# A lower bound for every wave function made of electron pairs in fixed orbitals: 6 electrons in 5 orbitals of the molecule N=C(N)[SiH3]

The molecule CH₆N₂Si (SMILES N=C(N)[SiH3], with its heavy atoms numbered from the left). Bond lengths in Å: N1–C 1.27; C–Si 1.90. We keep 6 electrons in 5 localized RHF/cc-pVDZ orbitals, and freeze the other 34. Filled in the mean field: 1 = σ(C–Si), 2 = sp(N1), 3 = π(N1–C). Empty: 4 = π*(N1–C), 5 = σ*(C–Si).

H = Σ h_pq E_pq + ½ Σ (pq|rs) (E_pq E_rs − δ_qr E_ps), where E_pq = a†_p↑ a_q↑ + a†_p↓ a_q↓. It is defined by these rounded integrals, in units of 10 millihartree, with h_pq = h_qp and (pq|rs) = (qp|rs) = (rs|pq). Any others are zero.
h11 = −252, h22 = −275, h33 = −259, h44 = −218, h55 = −153, h12 = −6, h15 = −30, h25 = 2, h34 = −14
(11|11) = 63, (11|22) = 28, (11|33) = 36, (11|44) = 43, (11|55) = 47, (22|22) = 74, (22|33) = 49, (22|44) = 43, (22|55) = 24, (33|33) = 52, (33|44) = 48, (33|55) = 29, (44|44) = 52, (44|55) = 34, (55|55) = 41
(13|13) = 2, (14|14) = 3, (15|15) = 10, (23|23) = 4, (24|24) = 3, (34|34) = 13, (35|35) = 1, (45|45) = 2
(11|12) = −1, (11|15) = 9, (11|25) = 1, (11|34) = −10, (22|12) = 1, (22|15) = 4, (22|25) = −2, (22|34) = 14, (33|12) = 1, (33|15) = 7, (33|34) = 5, (44|15) = 11, (44|34) = −2, (55|12) = −1, (55|15) = 5, (55|25) = 1, (55|34) = −7
(12|34) = 1, (13|14) = −2, (13|35) = 1, (13|45) = −1, (14|24) = −1, (14|35) = −1, (14|45) = 2, (15|34) = −4, (23|24) = 3, (25|34) = −1, (35|45) = −1

Proved bounds are rounded outwards, the gaps between them come from the printed numbers, and a number after “at most” is rounded up. Means, estimates and other approximate numbers below are rounded one at a time, so a list of them can miss its exact total in the last digit, and one that shows as zero may just be small.

Let E be the lowest energy of 6 electrons among states in which each of these orbitals is either empty or doubly occupied (seniority zero). They include perfect pairing, the antisymmetrized geminal power and pair coupled cluster in these orbitals, so a lower bound on E limits the expectation value of H in any of those wave functions.

## Pairs as hard-core bosons

Let b_p = a_p↓ a_p↑ and N_p = b_p†b_p, which is 0 or 1. The b of different orbitals commute, and b_p b_p† = 1 − N_p. On these states
H = Σ_p (2 h_pp + (pp|pp)) N_p + Σ_{p<q} (4 (pp|qq) − 2 K_pq) N_p N_q + Σ_{p<q} K_pq (b_p†b_q + b_q†b_p),
with K_pq = (pq|pq). Count departures from the mean-field state Φ by x_i = 1 − N_i for its filled orbitals and x_a = N_a for its empty ones. Then the first two sums are
D = −943 + 189 x1 + 176 x2 + 138 x3 + 114 x4 + 113 x5 + 112 x1x2 + 140 x1x3 − 166 x1x4 − 168 x1x5 + 188 x2x3 − 166 x2x4 − 96 x2x5 − 166 x3x4 − 114 x3x5 + 132 x4x5

## A trial state

Moving a pair from i to a raises D by some Δ. If that were the only excitation, it would have the amplitude −t, with t = K/(Δ/2 + √(Δ²/4 + K²)), and would lower the energy by K t. These are the main ones.

| i → a | K | Δ | t | K t |
| --- | --- | --- | --- | --- |
| 1 → 4 | 3 | 137 | 0.022 | 0.07 |
| 1 → 5 | 10 | 134 | 0.074 | 0.74 |
| 2 → 4 | 3 | 124 | 0.024 | 0.07 |
| 3 → 4 | 13 | 86 | 0.148 | 1.92 |
| 3 → 5 | 1 | 137 | 0.007 | 0.01 |

Tuning the amplitudes numerically for the lowest energy gives
ψ = exp(−0.02 b4†b1 − 0.07 b5†b1 − 0.02 b4†b2 − 0.15 b4†b3) Φ.
Summing exactly over its 7 configurations gives ⟨x⟩ ≈ (0.005, 0.000, 0.022, 0.023, 0.005). D has the mean −940.355 and the hops −5.397, both rounded up, so E ≤ −945.75.

## A nearly linear bound on D

The squares will need a positive multiple of each x, so first get rid of most of D's products. They are large, but they are nearly those of the square of the total charge. With y_i = −x_i and y_a = x_a, the sum Σ y is zero, so we may subtract (Σ λ_p y_p)(Σ y). That takes λ_p + λ_q from the coefficient of each y_p y_q, and λ_p from that of x_p, as x² = x. If every y_p y_q had the same coefficient, taking each λ to be half of it would remove them all. In general we tune the λ numerically for the best final bound, together with the bounds on the products that remain. That tuning allows the square of any combination of the b, or of the b†, and not only the simpler squares in the next section. Tuning the λ, with general squares and nothing rounded, reaches a lower bound of about −945.82 (computed, not proved). With
λ = (70, 52, 70, 96, 44),
D = −943 + 119 x1 + 124 x2 + 68 x3 + 18 x4 + 69 x5 − 10 x1x2 − 54 x1x5 + 66 x2x3 − 18 x2x4 − 8 x4x5
Drop the positive products. Bound each negative one by its own x, using x_p (1 − x_q) ≥ 0:
−10 x1x2 ≥ −10 x2, −54 x1x5 ≥ −12 x1 − 42 x5, −18 x2x4 ≥ −18 x2, −8 x4x5 ≥ −8 x5
That leaves
D ≥ −943 + 107 x1 + 96 x2 + 68 x3 + 18 x4 + 19 x5

## Squares that vanish to first order

To first order in its amplitudes, a state like ψ is annihilated by B_i = b_i† + Σ_a t_ia b_a† and by B_a = b_a + Σ_i t_ia b_i. Subtract Σ z_p B_p†B_p from H. That removes the hop between i and a exactly if t_ia = K_ia/(z_i + z_a). The squares of the B also contain z_p x_p + r_p (1 − x_p), where r_p = Σ_q z_q t_pq², which we round up, and the r are what lowers the bound. A hop c between two filled or two empty orbitals becomes a square when |c| (x_p + x_q) is added, so that is taken from the x too. The z should be as large as all this allows. Subtracting μ Σ y trades the filled orbitals' coefficients against the empty ones'. The numerically tuned value μ = −23 leaves room for
z = (82.4, 69.1, 40.4, 40.3, 40.7)
B1 = b1† + (3/122.7) b4† + (10/123.1) b5†
B2 = b2† + (3/109.4) b4†
B3 = b3† + (13/80.7) b4† + (1/81.1) b5†
B4 = b4 + (3/122.7) b1 + (3/109.4) b2 + (13/80.7) b3
B5 = b5 + (10/123.1) b1 + (1/81.1) b3

The squares' cross terms also change the hops between two filled or two empty orbitals, to c = K_pq − Σ_s z_s t_ps t_qs. The table below adds up their unrounded sizes for each orbital, and rounds up. The c are about
−0.03 for 1–2, 1.80 for 1–3, 3.82 for 2–3, 1.76 for 4–5

| orbital | coefficient of x, with μ | z | r | sizes of its leftover hops | what is left |
| --- | --- | --- | --- | --- | --- |
| 1 | 84 | 82.4 | 0.293 | 1.83 | 0.063 |
| 2 | 73 | 69.1 | 0.031 | 3.85 | 0.081 |
| 3 | 45 | 40.4 | 1.052 | 5.63 | 0.022 |
| 4 | 41 | 40.3 | 1.15 | 1.76 | 0.09 |
| 5 | 42 | 40.7 | 0.55 | 1.76 | 0.09 |

No leftover is negative. Hence E ≥ −943 − 0.293 − 0.031 − 1.052 − 1.15 − 0.55 = −946.076.

The lower bound is at most 0.33 below the upper bound. Evaluating each nonnegative part in ψ shows where that slack lies.

| part | slack |
| --- | --- |
| the squares for the filled orbitals | 0.03 |
| the squares for the empty orbitals | 0.02 |
| the squares for the leftover hops | 0.22 |
| the products that were dropped or bounded | 0.05 |
| the leftover terms in x, and rounding | 0.01 |

## Putting the other hops to work

A hop K between two filled or two empty orbitals was paid for by the plain square of b_p + b_q or its adjoint, which doesn't vanish on ψ. Use the square of B_p + B_q instead. It pays for part of the main hops as well, and should win back up to about K Σ_s (t_ps + t_qs)².

| hop | K | estimated gain |
| --- | --- | --- |
| 1–3 | 2 | 0.09 |
| 2–3 | 4 | 0.14 |
| 4–5 | 2 | 0.08 |

Do this for 1–3, 2–3 and 4–5. So subtract Σ Z_pq B_p†B_q, where the matrix Z has z on its diagonal and these K off it, and is positive definite. The amplitudes must now solve Σ_j Z_ij t_ja + Σ_b t_ib Z_ba = K_ia, and r_p = Σ t_pq Z_qs t_sp. With μ = −25, take
z = (82, 70.8, 43.6, 43.8, 44.2)
B1 = b1† + 0.0203 b4† + 0.0788 b5†
B2 = b2† + 0.0211 b4† − 0.0006 b5†
B3 = b3† + 0.1472 b4† + 0.0063 b5†
B4 = b4 + 0.0203 b1 + 0.0211 b2 + 0.1472 b3
B5 = b5 + 0.0788 b1 − 0.0006 b2 + 0.0063 b3

The squares' cross terms also change the hops between two filled or two empty orbitals, to c = K_pq − Z_pq − Σ t_ps Z_su t_uq. The table below adds up their unrounded sizes for each orbital, and rounds up. The c are about
−0.02 for 1–2, −0.18 for 1–3, −0.14 for 2–3, −0.19 for 4–5

| orbital | coefficient of x, with μ | z | r | sizes of its leftover hops | what is left |
| --- | --- | --- | --- | --- | --- |
| 1 | 82 | 82 | 0.299 | 0.2 | 0.099 |
| 2 | 71 | 70.8 | 0.02 | 0.16 | 0.06 |
| 3 | 43 | 43.6 | 0.955 | 0.32 | 0.035 |
| 4 | 43 | 43.8 | 1.047 | 0.2 | 0.047 |
| 5 | 44 | 44.2 | 0.513 | 0.2 | 0.113 |

No leftover is negative. Rounding the amplitudes leaves hops between filled and empty orbitals whose sizes add up to at most 0.021. Hence E ≥ −943 − 0.299 − 0.02 − 0.955 − 1.047 − 0.513 − 0.021 = −945.855.

The lower bound is at most 0.11 below the upper bound. Evaluating each nonnegative part in ψ shows where that slack lies.

| part | slack |
| --- | --- |
| the squares for the filled orbitals | 0.01 |
| the squares for the empty orbitals | 0.01 |
| the squares for the leftover hops | 0.01 |
| the products that were dropped or bounded | 0.05 |
| the leftover terms in x, and rounding | 0.03 |

## Testing a natural-orbital functional

Piris's functional PNOF7 prescribes the means of x_p x_q and b_p†b_q directly, without a wave function. Pair the orbitals as 1–5 and 3–4, and let φ_p = √(⟨x_p⟩(1 − ⟨x_p⟩)). The two orbitals of a pair are excited together, with ⟨b_i†b_a⟩ = −φ_i. Orbitals of different pairs are excited independently, and yet have ⟨b_p†b_q⟩ = −φ_p φ_q. With ⟨x⟩ = 0.007 and 0.023 for the pairs, which is near its minimum, and 0 for any other orbital, its energy is about −945.85. That is very close to the proved bound, so we draw no conclusion from it.

## Is the true ground state paired?

Now allow any state, and let E′ be the lowest energy of all. Diagonalizing numerically gives E′ ≈ −946.241. That is below the lower bound on E, which suggests that the answer is no, but isn't a proof.

H is small enough to diagonalize numerically, so we use the ground state and its energy to choose a short trial state, allowing up to six configurations and 20 determinants in all. For an upper bound, mix these configurations, where |2↑20↓⟩ means a†_1↑ a†_1↓ a†_2↑ a†_3↑ a†_3↓ a†_5↓ acting on the vacuum, and so on:
φ1 = |22200⟩
φ2 = |22020⟩
φ3 = |02202⟩
φ4 = |↑2↑↓↓⟩ − 2|↑2↓↑↓⟩ + |↑2↓↓↑⟩ + |↓2↑↑↓⟩ − 2|↓2↑↓↑⟩ + |↓2↓↑↑⟩
φ5 = |2↑20↓⟩ − |2↓20↑⟩
φ6 = |02220⟩
The determinant |22200⟩ has the energy −2·252 − 2·275 − 2·259 + 63 + 74 + 52 + 4·28 + 4·36 + 4·49 − 2·2 − 2·4 = −943. By the Slater–Condon rules, the lower triangle of ⟨φi|H + 943|φj⟩ is
φ1: 0
φ2: 13, 86
φ3: 10, 0, 134
φ4: −24, −18, −18, 1350
φ5: 4, 0, 0, −6, 126
φ6: 3, 2, 2, 6, 0, 137
Take ψ′ = 100 φ1 − 14 φ2 − 7 φ3 + φ4 − 3 φ5 − 2 φ6. Then ⟨ψ′|H + 943|ψ′⟩ = −31410 and ⟨ψ′|ψ′⟩ = 10279, so E′ ≤ −943 − 31410/10279 ≤ −946.05.

That is below the bound on E, so every paired wave function in these orbitals misses the true energy by at least 0.19.

## Result

So, rounding outwards, −945.86 ≤ E ≤ −945.75 is proved for this Hamiltonian. The window is 0.11 wide (about 1.1 millihartree), against the 2.75 by which the upper bound lies below the mean-field determinant. Diagonalizing in floating point gives E ≈ −945.76, which isn't part of the proof.

# The same method for 8 electrons in 6 orbitals of the molecule C#CON with its C2–O bond stretched to 1.55 Å

The molecule C₂H₃NO (SMILES C#CON, with its heavy atoms numbered from the left), with its C2–O bond stretched from 1.30 to 1.55 Å. Bond lengths in Å: O–N 1.45. We keep 8 electrons in 6 localized RHF/6-31G orbitals, and freeze the other 22. Filled in the mean field: 1 = σ(O–N), 2 = sp(N), 3 = p(O), 4 = σ(C2–O). Empty: 5 = σ*(C2–O), 6 = σ*(O–N). Only h_pp and the Coulomb and exchange integrals are kept, as no others matter below.

H = Σ h_pq E_pq + ½ Σ (pq|rs) (E_pq E_rs − δ_qr E_ps), where E_pq = a†_p↑ a_q↑ + a†_p↓ a_q↓. It is defined by these rounded integrals, in units of 10 millihartree, with h_pq = h_qp and (pq|rs) = (qp|rs) = (rs|pq). Any others are zero.
h11 = −470, h22 = −339, h33 = −425, h44 = −428, h55 = −339, h66 = −378
(11|11) = 74, (11|22) = 47, (11|33) = 60, (11|44) = 50, (11|55) = 48, (11|66) = 68, (22|22) = 76, (22|33) = 30, (22|44) = 28, (22|55) = 27, (22|66) = 54, (33|33) = 78, (33|44) = 59, (33|55) = 57, (33|66) = 54, (44|44) = 72, (44|55) = 67, (44|66) = 45, (55|55) = 68, (55|66) = 44, (66|66) = 70
(12|12) = 2, (13|13) = 4, (14|14) = 3, (15|15) = 2, (16|16) = 20, (26|26) = 4, (34|34) = 4, (35|35) = 3, (36|36) = 2, (45|45) = 20, (46|46) = 2, (56|56) = 2

Let E be the lowest energy of 8 electrons among states in which each of these orbitals is either empty or doubly occupied (seniority zero).

## Pairs as hard-core bosons

On these states
H = Σ_p (2 h_pp + (pp|pp)) N_p + Σ_{p<q} (4 (pp|qq) − 2 K_pq) N_p N_q + Σ_{p<q} K_pq (b_p†b_q + b_q†b_p),
with K_pq = (pq|pq). Count departures from the mean-field state Φ by x_i = 1 − N_i for its filled orbitals and x_a = N_a for its empty ones. Then the first two sums are
D = −1954 + 256 x1 + 186 x2 + 192 x3 + 250 x4 + 136 x5 + 142 x6 + 184 x1x2 + 232 x1x3 + 194 x1x4 − 188 x1x5 − 232 x1x6 + 120 x2x3 + 112 x2x4 − 108 x2x5 − 208 x2x6 + 228 x3x4 − 222 x3x5 − 212 x3x6 − 228 x4x5 − 176 x4x6 + 172 x5x6

## A trial state

| i → a | K | Δ | t | K t |
| --- | --- | --- | --- | --- |
| 1 → 5 | 2 | 204 | 0.010 | 0.02 |
| 1 → 6 | 20 | 166 | 0.119 | 2.38 |
| 2 → 6 | 4 | 120 | 0.033 | 0.13 |
| 3 → 5 | 3 | 106 | 0.028 | 0.08 |
| 3 → 6 | 2 | 122 | 0.016 | 0.03 |
| 4 → 5 | 20 | 158 | 0.1246 | 2.49 |
| 4 → 6 | 2 | 216 | 0.009 | 0.02 |

Tuning the amplitudes numerically for the lowest energy gives
ψ = exp(−0.01 b5†b1 − 0.12 b6†b1 − 0.03 b6†b2 − 0.02 b5†b3 − 0.01 b6†b3 − 0.12 b5†b4 − 0.01 b6†b4) Φ.
Summing exactly over its 14 configurations gives ⟨x⟩ ≈ (0.014, 0.001, 0.000, 0.014, 0.015, 0.015). D has the mean −1949.20 and the hops −9.86, both rounded up, so E ≤ −1959.06.

## A nearly linear bound on D

With y_i = −x_i and y_a = x_a, the sum Σ y is zero, so we may subtract (Σ λ_p y_p)(Σ y). Tuning the λ, with general squares and nothing rounded, reaches a lower bound of about −1959.11 (computed, not proved). With
λ = (99, 17, 131, 95, 91, 81),
D = −1954 + 157 x1 + 169 x2 + 61 x3 + 155 x4 + 45 x5 + 61 x6 + 68 x1x2 + 2 x1x3 + 2 x1x5 − 52 x1x6 − 28 x2x3 − 110 x2x6 + 2 x3x4 − 42 x4x5
Keep each positive product k_ia x_i x_a whose filled and empty orbitals are joined by a hop, and drop the other positive products. Bound each negative one by its own x, using x_p (1 − x_q) ≥ 0:
−52 x1x6 ≥ −52 x1, −28 x2x3 ≥ −13 x2 − 15 x3, −110 x2x6 ≥ −110 x2, −42 x4x5 ≥ −42 x4
That leaves
D ≥ −1954 + 105 x1 + 46 x2 + 46 x3 + 113 x4 + 45 x5 + 61 x6 + 2 x1x5

## Squares that vanish to first order

Subtract Σ z_p B_p†B_p from H. Subtract the square of b_i†b_a + t_ia too, with the weight k_ia, which uses up a kept product and costs k_ia t_ia². That removes the hop between i and a exactly if t_ia = K_ia/(z_i + z_a + k_ia). The numerically tuned value μ = 3 leaves room for
z = (100.5, 47.2, 41.3, 110, 42.3, 58)
B1 = b1† + (2/144.8) b5† + (20/158.5) b6†
B2 = b2† + (4/105.2) b6†
B3 = b3† + (3/83.6) b5† + (2/99.3) b6†
B4 = b4† + (20/152.3) b5† + (2/168) b6†
B5 = b5 + (2/144.8) b1 + (3/83.6) b3 + (20/152.3) b4
B6 = b6 + (20/158.5) b1 + (4/105.2) b2 + (2/99.3) b3 + (2/168) b4

The squares' cross terms also change the hops between two filled or two empty orbitals, to c = K_pq − Σ_s z_s t_ps t_qs. The table below adds up their unrounded sizes for each orbital, and rounds up. The c are about
1.72 for 1–2, 3.83 for 1–3, 2.84 for 1–4, −0.04 for 2–3, −0.03 for 2–4, 3.79 for 3–4, 1.62 for 5–6

| orbital | coefficient of x, with μ | z | r | sizes of its leftover hops | what is left |
| --- | --- | --- | --- | --- | --- |
| 1 | 108 | 100.5 | 0.932 | 8.39 | 0.042 |
| 2 | 49 | 47.2 | 0.084 | 1.8 | 0.084 |
| 3 | 49 | 41.3 | 0.078 | 7.67 | 0.108 |
| 4 | 116 | 110 | 0.738 | 6.65 | 0.088 |
| 5 | 42 | 42.3 | 1.97 | 1.63 | 0.04 |
| 6 | 58 | 58 | 1.701 | 1.63 | 0.071 |

No leftover is negative. The terms k t² add up to at most 0.001. Hence E ≥ −1954 − 0.932 − 0.084 − 0.078 − 0.738 − 1.97 − 1.701 − 0.001 = −1959.504.

The lower bound is at most 0.45 below the upper bound.

| part | slack |
| --- | --- |
| the squares for the filled orbitals | 0.04 |
| the squares for the empty orbitals | 0.04 |
| the squares for the leftover hops | 0.33 |
| the squares of the b_i†b_a + t | 0.00 |
| the products that were dropped or bounded | 0.03 |
| the leftover terms in x, and rounding | 0.01 |

## Putting the other hops to work

A hop K between two filled or two empty orbitals was paid for by the plain square of b_p + b_q or its adjoint, which doesn't vanish on ψ. Use the square of B_p + B_q instead.

| hop | K | estimated gain |
| --- | --- | --- |
| 1–2 | 2 | 0.05 |
| 1–3 | 4 | 0.10 |
| 1–4 | 3 | 0.12 |
| 3–4 | 4 | 0.12 |
| 5–6 | 2 | 0.09 |

Do this for 1–2, 1–3, 1–4, 3–4 and 5–6. So subtract Σ Z_pq B_p†B_q, where the matrix Z has z on its diagonal and these K off it, and is positive definite. The amplitudes must now solve Σ_j Z_ij t_ja + Σ_b t_ib Z_ba + k_ia t_ia = K_ia, and r_p = Σ t_pq Z_qs t_sp. With μ = 0, take
z = (105.3, 45.7, 45.7, 113.3, 46.4, 62.2)
B1 = b1† + 0.0084 b5† + 0.1184 b6†
B2 = b2† − 0.0009 b5† + 0.0349 b6†
B3 = b3† + 0.0265 b5† + 0.0134 b6†
B4 = b4† + 0.1243 b5† + 0.0077 b6†
B5 = b5 + 0.0084 b1 − 0.0009 b2 + 0.0265 b3 + 0.1243 b4
B6 = b6 + 0.1184 b1 + 0.0349 b2 + 0.0134 b3 + 0.0077 b4

The squares' cross terms also change the hops between two filled or two empty orbitals, to c = K_pq − Z_pq − Σ t_ps Z_su t_uq. The table below adds up their unrounded sizes for each orbital, and rounds up. The c are about
−0.26 for 1–2, −0.12 for 1–3, −0.13 for 1–4, −0.03 for 2–3, −0.02 for 2–4, −0.16 for 3–4, −0.29 for 5–6

| orbital | coefficient of x, with μ | z | r | sizes of its leftover hops | what is left |
| --- | --- | --- | --- | --- | --- |
| 1 | 105 | 105.3 | 0.88 | 0.51 | 0.07 |
| 2 | 46 | 45.7 | 0.076 | 0.31 | 0.066 |
| 3 | 46 | 45.7 | 0.046 | 0.31 | 0.036 |
| 4 | 113 | 113.3 | 0.725 | 0.32 | 0.105 |
| 5 | 45 | 46.4 | 1.825 | 0.3 | 0.125 |
| 6 | 61 | 62.2 | 1.583 | 0.3 | 0.083 |

No leftover is negative. Rounding the amplitudes leaves hops between filled and empty orbitals whose sizes add up to at most 0.031. The terms k t² add up to at most 0.001. Hence E ≥ −1954 − 0.88 − 0.076 − 0.046 − 0.725 − 1.825 − 1.583 − 0.031 − 0.001 = −1959.167.

The lower bound is at most 0.11 below the upper bound.

| part | slack |
| --- | --- |
| the squares for the filled orbitals | 0.01 |
| the squares for the empty orbitals | 0.01 |
| the squares for the leftover hops | 0.02 |
| the squares of the b_i†b_a + t | 0.00 |
| the products that were dropped or bounded | 0.03 |
| the leftover terms in x, and rounding | 0.04 |

## Testing a natural-orbital functional

Piris's functional PNOF7 prescribes the means of x_p x_q and b_p†b_q directly, without a wave function. Pair the orbitals as 1–6 and 4–5, and let φ_p = √(⟨x_p⟩(1 − ⟨x_p⟩)). With ⟨x⟩ = 0.015 and 0.017 for the pairs, which is near its minimum, and 0 for any other orbital, its energy is about −1959.14. That is above the proved bound, so this test doesn't rule these means out.

## Result

So, rounding outwards, −1959.17 ≤ E ≤ −1959.06 is proved for this Hamiltonian. The window is 0.11 wide (about 1.1 millihartree), against the 5.06 by which the upper bound lies below the mean-field determinant. Diagonalizing in floating point gives E ≈ −1959.07, which isn't part of the proof.